Choosing N-representability conditions beyond P, Q and G: 8 electrons in 7 orbitals of formic anhydride with its C4–O5 bond stretched to 1.40 Å

Formic anhydride (C₂H₂O₃, SMILES O=COC=O, with its heavy atoms numbered from the left), with its C4–O5 bond stretched from 1.18 to 1.40 Å. It lies in the xy plane. Bond lengths in Å: O3–C4 1.36. We keep 8 electrons in 7 localized RHF/6-31G orbitals, and freeze the other 30. Filled in the mean field: 1 = σ(O3–C4), 2 = σ(C4–O5), 3 = πz(C4–O5), 4 = p(O5). Empty: 5 = πz*(C4–O5), 6 = σ*(C4–O5), 7 = σ*(O3–C4).

H = Σ h_pq E_pq + ½ Σ (pq|rs)(E_pq E_rs − δ_qr E_ps), where E_pq = a_p†a_q + b_p†b_q, and a and b annihilate up and down electrons. Our bounds are for this finite model, defined by these rounded integrals, with h_pq = h_qp, (pq|rs) = (qp|rs) = (rs|pq) and all others zero. Repulsion integrals under 12 were replaced by their mean field. All energies are in millihartree.
h11 = −3879, h22 = −4773, h33 = −3905, h44 = −4071, h55 = −3429, h66 = −3716, h77 = −2878, h12 = −77, h14 = 64, h16 = −120, h17 = 263, h24 = 37, h26 = 368, h27 = 18, h35 = 337, h47 = 133, h67 = 113
(11|11) = 831, (11|22) = 379, (11|33) = 310, (11|44) = 268, (11|55) = 443, (11|66) = 393, (11|77) = 701, (22|22) = 776, (22|33) = 572, (22|44) = 598, (22|55) = 522, (22|66) = 702, (22|77) = 441, (33|33) = 572, (33|44) = 581, (33|55) = 471, (33|66) = 555, (33|77) = 351, (44|44) = 748, (44|55) = 435, (44|66) = 588, (44|77) = 312, (55|55) = 524, (55|66) = 522, (55|77) = 480, (66|66) = 682, (66|77) = 450, (77|77) = 668
(15|15) = 17, (16|16) = 15, (17|17) = 176, (23|23) = 53, (24|24) = 46, (25|25) = 26, (26|26) = 189, (27|27) = 21, (34|34) = 28, (35|35) = 148, (36|36) = 28, (45|45) = 12, (46|46) = 29, (47|47) = 23, (56|56) = 36, (57|57) = 29, (67|67) = 29
(11|14) = 15, (11|16) = −24, (11|17) = 98, (11|24) = −17, (11|26) = 89, (11|27) = −36, (11|35) = 93, (11|47) = 51, (11|67) = −29, (22|14) = −16, (22|16) = 32, (22|17) = −86, (22|26) = −52, (22|27) = 16, (22|35) = −48, (22|47) = −24, (33|16) = 22, (33|17) = −54, (33|26) = −93, (33|35) = −114, (33|47) = −43, (44|16) = 26, (44|17) = −40, (44|26) = −167, (44|27) = 12, (44|35) = −165, (44|47) = −81, (55|17) = −67, (55|26) = 28, (55|35) = 26, (66|14) = −12, (66|16) = 26, (66|17) = −82, (66|26) = −59, (66|35) = −52, (66|47) = −29, (77|16) = −15, (77|17) = 26, (77|26) = 96, (77|27) = −19, (77|35) = 92, (77|47) = 42
(12|17) = −15, (12|26) = 15, (12|67) = −12, (14|17) = 21, (15|57) = −16, (16|17) = −20, (16|67) = −13, (17|26) = −31, (17|35) = −22, (17|67) = −16, (23|56) = 38, (24|46) = −27, (24|67) = 18, (25|36) = 24, (25|56) = 13, (26|35) = 130, (26|47) = 48, (27|67) = 21, (34|45) = −16, (35|47) = 46, (37|57) = 13

How cheaply can we bound the energy E of the lowest singlet to within 3? The variational 2-RDM (two-electron reduced density matrix) lower bound, or bootstrap, is a semidefinite program. Its unknowns are the one- and two-body moments (expectation values), and it minimizes ⟨H⟩ under conditions that the true state meets. The moments that it finds, the minimizer, need not be those of any state. They can be taken real, and averaged over spin rotations and the changes of orbitals' signs that leave H unchanged. We start with the sum rules ⟨N⟩ = 8, ⟨E_pq N⟩ = 8⟨E_pq⟩ and ⟨S²⟩ = 0, and with ⟨O†O⟩ ≥ 0 for every O that removes two electrons (the P condition), adds two (Q) or moves one (G). At each step we try further conditions, going on to larger ones, up to a limit, if none gains much. We shortlist them by their results, and from that list keep the cheapest that meets the target, or else the cheapest that gains at least two thirds as much as the best.

For orbital 1, say, α1 = a1†a1, β1 = b1†b1, α1′ = 1 − α1, n1 = E11, m1 = 2 − n1, S1 is its spin, and z1, s1 and d1 project on zero, single and double occupation. A configuration lists the number of electrons in each orbital. The upper bound comes from a truncated configuration-interaction (CI) trial state, here multireference CISD (up to two electrons moved from 2222000 or 2202200), at −19850.98. Its main configurations, with their weights rounded down, are 2222000 91.6%, 2202200 3.6%, 2112110 1.4%, 2212100 1.2%, 2022020 0.55%, 0222002 0.49%. We build several such states with the help of full CI, which is affordable here, and pick one with a small error. Full CI also guides the search, by showing how much is left to gain. Numbers are computed in floating point unless they are called proved. Proved bounds are rounded outwards. Unproved energies and gains can be off by 1 in their last digit, as we round them so that they add up. Working uses the printed numbers, an expectation value given without working uses the unrounded moments, and a 0 may be a small number rounded.

Step 1. P, Q and G give −19860.76, which leaves a gap of 9.78. We show a few of the moments, rounded, in units of 10⁻⁴. We mostly pick ones that differ a lot from the trial state's, or that a test below depends on.
moment | meaning | trial state | minimizer
d7 | σ*(O3–C4) doubly occupied | 53 | 76
n5 | electrons in πz*(C4–O5) | 1081 | 1294
m1m4 | holes in σ(O3–C4) times holes in p(O5) | 0 | 169
m1n5 | holes in σ(O3–C4) times electrons in πz*(C4–O5) | 15 | 270
S4·S7 | spin correlation of p(O5) and σ*(O3–C4) | −36 | −39
E71² | a pair from σ(O3–C4) to σ*(O3–C4) | −1402 | −1647
E53E74 | electrons from πz(C4–O5) to πz*(C4–O5) and from p(O5) to σ*(O3–C4) | −969 | −1425
Against the trial state, the minimizer changes the terms of H that move no electrons by +15.4. Among the others, it saves most on moving a pair from σ(O3–C4) to σ*(O3–C4) (−4.3), then two electrons from πz(C4–O5) and p(O5) to πz*(C4–O5) and σ*(O3–C4) (−4.2), then a pair from σ(C4–O5) to σ*(C4–O5) (−3.9).
With K = n5 + n6 + n7 electrons excited, ⟨K(K − 1)⟩/⟨K⟩ would be 1 for double excitations alone. It is 0.98 in the trial state and 1.46 in the minimizer, whose excitations come in larger bunches.

Erdahl's T1 condition is ⟨O†O + OO†⟩ ≥ 0 for any sum O of products of three annihilators. The three-body terms cancel. T2 is like T1, but for products of a creator followed by two annihilators. The negative eigenvalues of the whole T1 matrix, over spin orbitals, add up to −1636 in those units, with most weight on products of the orbitals 157 (15%), 236 (7%), 137 (6%) and 127 (6%). Those of T2 add up to −8736, led by 3†17 (3%), 1†47 (3%), 4†15 (2%) and 5†36 (2%).

To find the numbered tests, we scan thousands of simple inequalities at the minimizer, and pick a few that it breaks, favouring short ones with a large estimated gain. For contrast, we sometimes add one that it meets.

(1) W = 3 S4·S7 − S2·S7 vanishes unless σ*(O3–C4) has an unpaired electron. If only orbital 4 has one too, W ≥ −9/4, and if only 2 has, W ≥ −¼. If both have, W is ½ in the quartet and −½ ± ½√13 in the doublets. So, rounding down, W ≥ −(19/8) s7.
⟨(19/8) s7 + 3 S4·S7 − S2·S7⟩ = (19/8)(34) + 3(−39) − 8 ≈ −44, which is impossible. The trial state gives 23.5.

(2) The spin of p(O5) can couple to σ*(O3–C4) only while that holds one electron, and S4·S7 is −¾ in a singlet and ¼ in a triplet. So S4·S7 ≥ −¾ s7.
⟨¾ s7 + S4·S7⟩ = ¾(34) + (−39) = −13.5, which is impossible. The trial state gives 5.7.

T2′ extends T2 by letting each of its two squares add its own single annihilators, on any of the same orbitals, to O. Braces limit O to some orbitals. Three sets in braces give the orbitals for each of O's three factors. We can ask that a few orbitals have a positive reduced density matrix, with only the electron numbers and spins that the other orbitals can complete. Its higher moments are new unknowns, shared with any other condition on those orbitals.
A condition's cost is its number of Lagrange multipliers: one for an equation or inequality, and r(r + 1)/2 for each spin block with r rows, which makes 3724 for P, Q and G. Its least eigenvalue is that of its matrix at the current minimizer, in the moments' units, with a row for each distinct product of operators. Its gain is the rise in the bound when we add it and solve again. A density matrix has a row for each allowed state. Higher moments are chosen to make the least eigenvalue as large as possible, even where kept conditions share them.
To search for good orbitals for a type of condition, we estimate the gains of many choices, solve with up to three of the most promising, and list the best. Other candidates may just take the orbitals of a numbered test. In all we solve with 17 conditions, and list 9.
condition | cost | least eigenvalue | gain
density matrix of {4,7} | 15 | −2.3 | 0.22
(2) for every choice of orbitals | 42 | – | 0.23
density matrix of {1,4,7} | 105 | −5.1 | 1.47
density matrix of {2,4,7} | 105 | −0.95 | 0.37
T2 on {7}†{5,7}{1,2,3,4} | 172 | −12 | 0.55
(1) for every choice of orbitals | 210 | – | 0.24
T1 on {1,4,5,7} | 220 | −31 | 0.80
T2′ on {1,4,7} | 606 | −87 | 1.14
T1 on {1,7}{1,4,6}{1,3,5,7} | 606 | −42 | 1.78
We keep the density matrix of {1,4,7}, and the gap falls to 8.31.

Step 2.
moment | meaning | trial state | minimizer
m1m3 | holes in σ(O3–C4) times holes in πz(C4–O5) | 14 | 205
m1n5 | holes in σ(O3–C4) times electrons in πz*(C4–O5) | 15 | 227
m1n7 | holes in σ(O3–C4) times electrons in σ*(O3–C4) | 217 | 279
E62² | a pair from σ(C4–O5) to σ*(C4–O5) | −1512 | −1697
E62E53 | electrons from σ(C4–O5) to σ*(C4–O5) and from πz(C4–O5) to πz*(C4–O5) | −2147 | −2287
⟨K(K − 1)⟩/⟨K⟩ is 1.39, against 0.98 in the trial state.

The negative eigenvalues of T1 add up to −1366, led by 157 (16%), 236 (10%), 256 (7%) and 137 (6%). Those of T2 add up to −6912, led by 3†17 (3%), 3†15 (3%), 5†36 (3%) and 5†26 (3%).

(3) An orbital that is empty or doubly occupied acts as a spin ½ (Anderson's pseudospin), which adding a pair flips. W = ¼[(n1 − 1)(n2 − 1) + (E12² + E21²)] is a product of the pseudospins of σ(O3–C4) and σ(C4–O5). It is ¼ or −¾ if neither is singly occupied, and otherwise 0. So W ≤ ¼(1 − s2).
⟨¼(1 − s2) − W⟩ = ⟨¼ m1 + ½ z2 − ¼ m1m2 − ½ E21²⟩ = ¼(147) + ½(82) − ¼(115) − ½(51) = 23.5, so it holds. The trial state gives 50.

(4) This tests the amplitude for moving two electrons from πz(C4–O5) to σ(O3–C4) and σ*(O3–C4) with the T2 operators u = b3†a1a7 and v = b1†a1a3, writing (u,v) for ⟨u†v + vu†⟩.
(u,u) = ⟨α1β3′α7 + α1′β3α7′⟩ = ⟨α1′ − α1′β3′ − α1′α7 + β3′α7⟩ = 74 − 52 − 71 + 35 = −14, which is already impossible
(v,v) = ⟨α1β1′α3 + α1′β1α3′⟩ = ⟨β1′ − α1′β1′ + α1′α3′ − β1′α3′⟩ = 74 − 70 + 50 − 52 = 2
(u,v) = ⟨−a7†b1†b3a3⟩ = 7
For O = 2u − v, (O,O) = 4(−14) + 2 − 4(7) = −82, which is impossible. The trial state gives 42.

(5) X = β5 + α7 − α1′ takes integer values, so X(X − 1) ≥ 0.
⟨½X(X − 1)⟩ = ⟨α1′ − α1′β5 − α1′α7 + β5α7⟩ = 74 − 60 − 71 + 40 = −17, which is impossible. The trial state gives 9.5.

Doublet or quartet limits O to that spin.
We solve with 15 conditions, and list 8.
condition | cost | least eigenvalue | gain
T2 on {1,3}†{1}{3,7} | 46 | −17 | 0.10
T2′ on {1,6} | 81 | −6.4 | 0.02
T1 on {1}{3,5}{4,6,7} | 99 | −34 | 0.45
density matrix of {1,3,7} | 105 | −2.0 | 0.40
(5) for every choice of orbitals | 105 | – | 0.10
density matrices of {1,3,7}, {1,5,6} and {2,5,6} | 315 | −2.0 | 0.69
T1 on {1,7}{1,4,6}{1,3,5,7} | 606 | −38 | 0.72
quartet T2 on {1,2,3,5,6,7}†{2,5,6}{3,5,6} | 666 | −49 | 1.61
We keep quartet T2 on {1,2,3,5,6,7}†{2,5,6}{3,5,6}, and the gap falls to 6.70.

Step 3.
moment | meaning | trial state | minimizer
m4 | holes in p(O5) | 59 | 131
z1 | σ(O3–C4) empty | 55 | 70
m1n5 | holes in σ(O3–C4) times electrons in πz*(C4–O5) | 15 | 189
E51E57 | electrons from σ(O3–C4) to πz*(C4–O5) and from σ*(O3–C4) to πz*(C4–O5) | 0 | 35
E62E53 | electrons from σ(C4–O5) to σ*(C4–O5) and from πz(C4–O5) to πz*(C4–O5) | −2147 | −2252
⟨K(K − 1)⟩/⟨K⟩ is 1.27, against 0.98 in the trial state.

The negative eigenvalues of T1 add up to −692, led by 157 (16%), 137 (9%), 256 (7%) and 127 (7%). Those of T2 add up to −3495, led by 3†17 (4%), 5†17 (3%), 6†17 (3%) and 1†15 (3%).

(6) This tests the amplitude for moving an electron from σ(O3–C4) to σ*(C4–O5) with the T2 operators u = b1†a1b5, v = b1†a1b3, w = a5†a1a7 and x = b6†a1b5.
(u,u) = ⟨α1β1′β5 + α1′β1β5′⟩ = ⟨α1′ − α1′β1′ − α1′β5 + β1′β5⟩ = 74 − 70 − 47 + 47 = 4
(v,v) = ⟨α1β1′β3 + α1′β1β3′⟩ = ⟨β1′ − α1′β1′ + α1′β3′ − β1′β3′⟩ = 74 − 70 + 31 − 38 = −3, which is already impossible
(w,w) = ⟨α1α5′α7 + α1′α5α7′⟩ = ⟨α7 + α1′α5 − α1′α7 − α5α7⟩ = 105 + 47 − 70 − 49 = 33
(x,x) = ⟨α1β5β6′ + α1′β5′β6⟩ = ⟨β5 − α1′β5 + α1′β6 − β5β6⟩ = 601 − 47 + 16 − 39 = 531
(u,v) = ⟨−b5†b3α1′ + b5†b3β1′⟩ = −(−4) + (−1) = 3
(u,w) = ⟨a5†b5†b1a7⟩ = 18
(u,x) = ⟨b6†b1α1′ − b6†b1β5⟩ = 0 − 58 = −58
(v,w) = ⟨a7†b1†b3a5⟩ = −2
(v,x) = ⟨b3†b6†b5b1⟩ = 17
(w,x) = ⟨a7†b6†b5a5⟩ = 3
For O = 6u − 4v − 2w + x, (O,O) = 36(4) + 16(−3) + 4(33) + 531 − 48(3) − 24(18) + 12(−58) + 16(−2) − 8(17) − 4(3) = −693, which is impossible. The trial state gives 543. Mixing in 693/1236 ≈ 56% of the trial state would repair it, so alone it can close at most that much of the gap.

Occupation probabilities are only the diagonal of a density matrix: each pattern of up and down electrons on the orbitals gets a nonnegative probability.
We solve with 39 conditions, and list 12. From a long list like this one we also drop some at random, but never the best of all.
condition | cost | least eigenvalue | gain
(6) alone | 1 | – | 0.07
occupation probabilities of {1,3,6} | 36 | −0.16 | 0.01
density matrix of {1,6,7} | 105 | −0.44 | 0.12
density matrices of {1,2,7}, {1,3,6} and {1,6,7} | 315 | −1.3 | 0.19
density matrices of {1,2,6}, {1,2,7}, {1,3,6} and {1,6,7} | 420 | −1.3 | 0.24
T1 on {1,7}{1,4,6}{1,3,5,7} | 606 | −26 | 0.46
density matrix of {1,5,6,7} | 902 | −0.78 | 0.96
T2 on {1,3,5}†{1,4}{1,5,6,7} | 1266 | −22 | 0.24
T2′ on {1,5,6,7} | 2928 | −18 | 0.42
quartet T2 on {1,2,4,5,6,7}†{1,3,5,6,7}{2,3,5,6,7} | 4095 | −21 | 0.89
all of T1 | 6958 | −35 | 1.97
T2′ on {1,3,5,6}†{1,5,6,7}{2,3,5,6,7} | 10912 | −30 | 0.87
We keep all of T1, and the gap falls to 4.73.

Step 4.
moment | meaning | trial state | minimizer
m1m3 | holes in σ(O3–C4) times holes in πz(C4–O5) | 14 | 100
m1n5 | holes in σ(O3–C4) times electrons in πz*(C4–O5) | 15 | 111
n5n7 | electrons in πz*(C4–O5) times electrons in σ*(O3–C4) | 43 | 144
E62² | a pair from σ(C4–O5) to σ*(C4–O5) | −1512 | −1640
E62E53 | electrons from σ(C4–O5) to σ*(C4–O5) and from πz(C4–O5) to πz*(C4–O5) | −2147 | −2258
Against the trial state, the minimizer changes the terms of H that move no electrons by +11.4. Among the others, it saves most on moving two electrons from σ(C4–O5) and πz(C4–O5) to πz*(C4–O5) and σ*(C4–O5) (−3.0), then a pair from σ(C4–O5) to σ*(C4–O5) (−2.4), then two electrons from πz(C4–O5) and p(O5) to πz*(C4–O5) and σ*(O3–C4) (−2.0).
⟨K(K − 1)⟩/⟨K⟩ is 1.16, against 0.98 in the trial state.

The negative eigenvalues of T2 add up to −730, led by 5†35 (7%), 3†35 (6%), 3†25 (3%) and 5†36 (2%).

We solve with 7 conditions, and list 6.
condition | cost | least eigenvalue | gain
density matrix of {1,4,6,7} | 902 | −0.26 | 0.27
density matrix of {1,5,6,7} | 902 | −0.36 | 0.19
density matrices of {1,4,6,7} and {2,4,6,7} | 1804 | −0.30 | 0.33
T2 on {2,3,4,5,6}†{3,5,6}{2,3,4,5,6,7} | 11010 | −17 | 0.37
T2 on {2,3,4,5,6,7}†{2,3,4,6,7}{2,3,4,5,6,7} | 26250 | −17 | 0.58
all of T2′ | 74781 | −59 | 2.61
We keep all of T2′, and the gap falls to 2.12.

These four additions cost 82510, and meet the target. Leaving out each addition in turn would lose 0.00, 0.00, 0.00 and 2.61. So all of T1, the costliest that the target can spare, could now be dropped, which would save 6958 and leave a gap of 2.12. For comparison, P, Q and G would leave 4.93 with all of T1 at a cost of 6958.

For the conditions that we kept, the Lagrange multipliers write H as a constant plus terms with nonnegative expectation values (a sum-of-squares certificate, too long to print). Rounding them and the trial state, checking in exact arithmetic and rounding the result outwards proves −19853.10 ≤ E ≤ −19850.97.
Evaluating the certificate in the trial state shows where the remaining gap is, rounded so as to add up: 0.03 in P, 0.05 in Q, 0.44 in G and 1.60 in all of T2′. The other conditions have under 0.01 each. Full CI gives −19852.67, so 1.69 of the gap is the trial state's own error.